From DQ towards DQG, one inequality at a time: BeCH₂, (6e, 8o)

The model geometry is Cs, with these bond lengths in Å: Be–C 1.58; each C–H 1.10. Angles: H1–C–H2 112°, H1–C–Be 119°. H is the Coulomb Hamiltonian of 6 electrons in the 8 natural orbitals of a ¹A′ CASSCF/def2-SVP solution, with 3 inner orbitals (3 a′) kept full. This finite model is defined by its integrals in double precision, and its lower bounds say nothing about the continuum.

Orbitals (Cs labels; main atomic weights; outer means beyond the valence shells):
1 (a′): σ(C–H); H 1s 43%, C 2p 36%
2 (a″): σ(C–H); C 2p 56%, H 1s 43%
3 (a′): mixed; C 2p 46%, Be 2s 33%
4 (a′): mixed; C 2p 49%, Be 2s 33%
5 (a′): σ*(C–H); H 1s 53%, C 2s 25%
6 (a″): σ*(C–H); H 1s 55%, C 2p 42%
7 (a″): outer
8 (a′): partly outer C p

The determinant Φ with occupations |22200000⟩ lies at −53.4253 hartree. E is H's lowest singlet eigenvalue, in millihartree (mEh) from there, and −E will be called the correlation energy. Starting from the DQ lower bound, how much does each short violated inequality of type G buy?

Energy bounds are rounded outwards (lower ones down, upper ones up). The gaps and percentages that follow come from the printed numbers.

⟨H⟩ is linear in the one- and two-electron density matrices (the moments), so its minimum under conditions that every state obeys is a lower bound, here certified in interval arithmetic. The minimizing moments are called the optimum. With annihilators a, occupations n = a†a and their total N, ⟨B†B⟩ ≥ 0 for any linear combination B of monomials aa (D), a†a† (Q) or a†a (G). The moments are spin-invariant, and obey the sum rules ⟨X(N − 6)⟩ = ⟨XS_z⟩ = 0 for X = 1 or a†a.

Full CI (606 ¹A′ functions) gives a state Ψ with the leading weights |22200000⟩ 0.630, |22020000⟩ 0.342, |11201100⟩ 0.0044, |02202000⟩ 0.0025, |20200200⟩ 0.0025, |11021100⟩ 0.0025 and occupations 1.976, 1.975, 1.292, 0.704, 0.023, 0.019, 0.006, 0.006. Ψ proves E ≤ −142.86 and is numerically exact, so a lower bound's gap to that is its own slack. DQ gives E ≥ −387.7, a gap of 171% of the correlation energy, and DQG gives E ≥ −152.94 (7.1%, in 0.3 s). Each step below finds a few monomials that expose a violation in the last optimum, imposes the condition on all their combinations (a small block of its matrix), and minimizes again. Progress is given as a share of the way from DQ to DQG. Moments are uncertified, and those of the DQ optimum include the occupations 1.856, 1.807, 1.301, 0.690, 0.126, 0.107, 0.050, 0.062.

Step 1. The optimum violates G on orbitals 1 [σ(C–H)], 3, 4 [mixed] and 5 [σ*(C–H)]. Take B₁ = a†₄↓a₃↓, B₂ = a†₃↑a₄↑ and B₃ = a†₁↑a₅↑.
rounded mean of | Ψ | DQ
B₁†B₁ = n₃↓(1−n₄↓) = n₃↓ − n₃↓n₄↓ | 0.645 | 0.646
B₂†B₂ = (1−n₃↑)n₄↑ = n₄↑ − n₃↑n₄↑ | 0.351 | 0.340
B₃†B₃ = (1−n₁↑)n₅↑ = n₅↑ − n₁↑n₅↑ | 0.008 | 0.062
B₁†B₂ = a†₃↓a₄↓a†₃↑a₄↑ = a†₃↑a†₃↓a₄↓a₄↑ | −0.474 | −0.392
B₁†B₃ = a†₃↓a₄↓a†₁↑a₅↑ = −a†₁↑a†₃↓a₅↑a₄↓ | 0.014 | 0.175
B₂†B₃ = a†₄↑a₃↑a†₁↑a₅↑ = −a†₁↑a†₄↑a₅↑a₃↑ | −0.011 | 0.078
For B = B₁ + B₂ − B₃, the last column gives ⟨B†B⟩ = 0.646 + 0.340 + 0.062 − 2×0.392 − 2×0.175 − 2×0.078 = −0.242, against 0.050 in Ψ. Then E ≥ −379.5, up by 8.2, and 3.5% of the way.

Step 2. The optimum violates G on orbitals 2 [σ(C–H)], 3, 4 [mixed] and 6 [σ*(C–H)]. Take B₁ = a†₄↓a₃↓, B₂ = a†₃↑a₄↑ and B₃ = a†₂↑a₆↑.
rounded mean of | Ψ | after step 1
B₁†B₁ = n₃↓(1−n₄↓) = n₃↓ − n₃↓n₄↓ | 0.645 | 0.651
B₂†B₂ = (1−n₃↑)n₄↑ = n₄↑ − n₃↑n₄↑ | 0.351 | 0.325
B₃†B₃ = (1−n₂↑)n₆↑ = n₆↑ − n₂↑n₆↑ | 0.007 | 0.057
B₁†B₂ = a†₃↓a₄↓a†₃↑a₄↑ = a†₃↑a†₃↓a₄↓a₄↑ | −0.474 | −0.313
B₁†B₃ = a†₃↓a₄↓a†₂↑a₆↑ = −a†₂↑a†₃↓a₆↑a₄↓ | 0.011 | 0.183
B₂†B₃ = a†₄↑a₃↑a†₂↑a₆↑ = −a†₂↑a†₄↑a₆↑a₃↑ | −0.008 | 0.076
For B = B₁ + B₂ − 2B₃, the last column gives ⟨B†B⟩ = 0.651 + 0.325 + 4×0.057 − 2×0.313 − 4×0.183 − 4×0.076 = −0.458, against 0.064 in Ψ. Then E ≥ −375.2, up by 4.3, and 5.3% of the way.

Step 3. The optimum violates G on orbitals 1 [σ(C–H)], 3, 4 [mixed] and 5 [σ*(C–H)]. Take B₁ = a†₄↑a₃↑, B₂ = a†₃↓a₄↓ and B₃ = a†₁↑a₅↑.
rounded mean of | Ψ | after step 2
B₁†B₁ = n₃↑(1−n₄↑) = n₃↑ − n₃↑n₄↑ | 0.645 | 0.664
B₂†B₂ = (1−n₃↓)n₄↓ = n₄↓ − n₃↓n₄↓ | 0.351 | 0.310
B₃†B₃ = (1−n₁↑)n₅↑ = n₅↑ − n₁↑n₅↑ | 0.008 | 0.063
B₁†B₂ = a†₃↑a₄↑a†₃↓a₄↓ = a†₃↑a†₃↓a₄↓a₄↑ | −0.474 | −0.284
B₁†B₃ = a†₃↑a₄↑a†₁↑a₅↑ = −a†₁↑a†₃↑a₅↑a₄↑ | −0.005 | 0.159
B₂†B₃ = a†₄↓a₃↓a†₁↑a₅↑ = −a†₁↑a†₄↓a₅↑a₃↓ | 0.004 | 0.084
For B = B₁ + B₂ − 2B₃, the last column gives ⟨B†B⟩ = 0.664 + 0.310 + 4×0.063 − 2×0.284 − 4×0.159 − 4×0.084 = −0.314, against 0.084 in Ψ. Then E ≥ −372.8, up by 2.4, and 6.3% of the way.

Step 4. The optimum violates G on orbitals 1, 2 [σ(C–H)]. Take B₁ = a†₂↑a₁↑ and B₂ = a†₂↓a₁↓.
rounded mean of | Ψ | after step 3
B₁†B₁ = n₁↑(1−n₂↑) = n₁↑ − n₁↑n₂↑ | 0.012 | −0.001
B₂†B₂ = n₁↓(1−n₂↓) = n₁↓ − n₁↓n₂↓ | 0.012 | −0.001
B₁†B₂ = a†₁↑a₂↑a†₂↓a₁↓ = −a†₁↑a†₂↓a₂↑a₁↓ | 0.003 | −0.019
The last column's −0.001 for B₁ is already impossible, and the cross term makes it worse. For B = B₁ + B₂, ⟨B†B⟩ = −0.001 − 0.001 − 2×0.019 = −0.040, against 0.030 in Ψ. Then E ≥ −372.5, up by 0.3, and 6.5% of the way.

Step 5. The optimum violates G on orbitals 1 [σ(C–H)], 3 [mixed] and 8 [partly outer C p]. Take B₁ = a†₃↑a₈↓ and B₂ = a†₁↑a₃↓.
rounded mean of | Ψ | after step 4
B₁†B₁ = (1−n₃↑)n₈↓ = n₈↓ − n₃↑n₈↓ | 0.001 | 0.034
B₂†B₂ = (1−n₁↑)n₃↓ = n₃↓ − n₁↑n₃↓ | 0.007 | −0.003
B₁†B₂ = a†₈↓a₃↑a†₁↑a₃↓ = −a†₁↑a†₈↓a₃↓a₃↑ | 0.000 | −0.030
The last column's −0.003 for B₂ is already impossible, and the cross term makes it worse. For B = B₁ + B₂, ⟨B†B⟩ = 0.034 − 0.003 − 2×0.030 = −0.029, against 0.008 in Ψ. Then E ≥ −372.1, up by 0.4, and 6.6% of the way.

Step 6. The optimum violates G on orbitals 2 [σ(C–H)], 3, 4 [mixed] and 6 [σ*(C–H)]. Take B₁ = a†₄↑a₃↑, B₂ = a†₃↓a₄↓ and B₃ = a†₂↑a₆↑.
rounded mean of | Ψ | after step 5
B₁†B₁ = n₃↑(1−n₄↑) = n₃↑ − n₃↑n₄↑ | 0.645 | 0.672
B₂†B₂ = (1−n₃↓)n₄↓ = n₄↓ − n₃↓n₄↓ | 0.351 | 0.283
B₃†B₃ = (1−n₂↑)n₆↑ = n₆↑ − n₂↑n₆↑ | 0.007 | 0.054
B₁†B₂ = a†₃↑a₄↑a†₃↓a₄↓ = a†₃↑a†₃↓a₄↓a₄↑ | −0.474 | −0.246
B₁†B₃ = a†₃↑a₄↑a†₂↑a₆↑ = −a†₂↑a†₃↑a₆↑a₄↑ | −0.002 | 0.145
B₂†B₃ = a†₄↓a₃↓a†₂↑a₆↑ = −a†₂↑a†₄↓a₆↑a₃↓ | 0.002 | 0.070
For B = B₁ + B₂ − 2B₃, the last column gives ⟨B†B⟩ = 0.672 + 0.283 + 4×0.054 − 2×0.246 − 4×0.145 − 4×0.070 = −0.181, against 0.076 in Ψ. Then E ≥ −370.9, up by 1.2, and 7.2% of the way.

Step 7. The optimum violates G on orbitals 2 [σ(C–H)], 3, 4 [mixed] and 7 [outer]. Take B₁ = a†₄↓a₃↓, B₂ = a†₃↑a₄↑ and B₃ = a†₂↑a₇↑.
rounded mean of | Ψ | after step 6
B₁†B₁ = n₃↓(1−n₄↓) = n₃↓ − n₃↓n₄↓ | 0.645 | 0.681
B₂†B₂ = (1−n₃↑)n₄↑ = n₄↑ − n₃↑n₄↑ | 0.351 | 0.269
B₃†B₃ = (1−n₂↑)n₇↑ = n₇↑ − n₂↑n₇↑ | 0.002 | 0.028
B₁†B₂ = a†₃↓a₄↓a†₃↑a₄↑ = a†₃↑a†₃↓a₄↓a₄↑ | −0.474 | −0.232
B₁†B₃ = a†₃↓a₄↓a†₂↑a₇↑ = −a†₂↑a†₃↓a₇↑a₄↓ | 0.003 | 0.134
B₂†B₃ = a†₄↑a₃↑a†₂↑a₇↑ = −a†₂↑a†₄↑a₇↑a₃↑ | −0.002 | 0.047
For B = B₁ + B₂ − 2B₃, the last column gives ⟨B†B⟩ = 0.681 + 0.269 + 4×0.028 − 2×0.232 − 4×0.134 − 4×0.047 = −0.126, against 0.052 in Ψ. Then E ≥ −368.8, up by 2.1, and 8.1% of the way.

Step 8. The optimum violates G on orbitals 1, 2 [σ(C–H)], 3 [mixed] and 7 [outer]. Take B₁ = a†₃↑a₇↑ and B₂ = a†₁↑a₂↑.
rounded mean of | Ψ | after step 7
B₁†B₁ = (1−n₃↑)n₇↑ = n₇↑ − n₃↑n₇↑ | 0.001 | 0.025
B₂†B₂ = (1−n₁↑)n₂↑ = n₂↑ − n₁↑n₂↑ | 0.011 | 0.000
B₁†B₂ = a†₇↑a₃↑a†₁↑a₂↑ = a†₁↑a†₇↑a₃↑a₂↑ | 0.000 | 0.020
In the last column B₂ has a mean square of about zero, which by Cauchy–Schwarz leaves no room for such a cross term. For B = B₁ − B₂, ⟨B†B⟩ = 0.025 + 0.000 − 2×0.020 = −0.015, against 0.012 in Ψ. Then E ≥ −368.6, up by 0.2, and 8.1% of the way.

Step 9. The optimum violates G on orbitals 5 [σ*(C–H)] and 7 [outer]. Take B₁ = a†₅↑a₇↑ and B₂ = a†₅↓a₇↓.
rounded mean of | Ψ | after step 8
B₁†B₁ = (1−n₅↑)n₇↑ = n₇↑ − n₅↑n₇↑ | 0.003 | 0.002
B₂†B₂ = (1−n₅↓)n₇↓ = n₇↓ − n₅↓n₇↓ | 0.003 | 0.002
B₁†B₂ = a†₇↑a₅↑a†₅↓a₇↓ = −a†₅↓a†₇↑a₇↓a₅↑ | 0.000 | −0.011
In the last column the cross term's size exceeds the Cauchy–Schwarz limit √(0.002×0.002) = 0.002. For B = B₁ + B₂, ⟨B†B⟩ = 0.002 + 0.002 − 2×0.011 = −0.018, against 0.006 in Ψ. Then E ≥ −368.3, up by 0.3, and 8.3% of the way.

Step 10. The optimum violates G on orbitals 2 [σ(C–H)], 3, 4 [mixed] and 7 [outer]. Take B₁ = a†₄↑a₃↑, B₂ = a†₃↓a₄↓ and B₃ = a†₂↑a₇↑.
rounded mean of | Ψ | after step 9
B₁†B₁ = n₃↑(1−n₄↑) = n₃↑ − n₃↑n₄↑ | 0.645 | 0.695
B₂†B₂ = (1−n₃↓)n₄↓ = n₄↓ − n₃↓n₄↓ | 0.351 | 0.267
B₃†B₃ = (1−n₂↑)n₇↑ = n₇↑ − n₂↑n₇↑ | 0.002 | 0.026
B₁†B₂ = a†₃↑a₄↑a†₃↓a₄↓ = a†₃↑a†₃↓a₄↓a₄↑ | −0.474 | −0.211
B₁†B₃ = a†₃↑a₄↑a†₂↑a₇↑ = −a†₂↑a†₃↑a₇↑a₄↑ | 0.005 | 0.116
B₂†B₃ = a†₄↓a₃↓a†₂↑a₇↑ = −a†₂↑a†₄↓a₇↑a₃↓ | −0.004 | 0.044
For B = B₁ + B₂ − 3B₃, the last column gives ⟨B†B⟩ = 0.695 + 0.267 + 9×0.026 − 2×0.211 − 6×0.116 − 6×0.044 = −0.186, against 0.060 in Ψ. Then E ≥ −367.2, up by 1.1, and 8.7% of the way.

Some later steps, taken in the same way:
step | type | the block's lowest eigenvalue | E ≥ | of the way | gap over −E
15 | G | −0.017 | −364.6 | 9.8% | 155%
20 | G | −0.012 | −361.9 | 11% | 153%
30 | G | −0.0066 | −358.7 | 12% | 151%
40 | G | −0.0031 | −357.3 | 13% | 150%

At step 10, withdrawing the block of step 1, 2, 3, 4, 5, 6, 7, 8, 9 or 10 would cost 2.5, 2.8, 1.9, 0.1, 0.8, 0.8, 1.4, 0.2, 0.9 or 1.1 mEh. After step 40, the whole matrix still has an eigenvalue of −0.76 in G.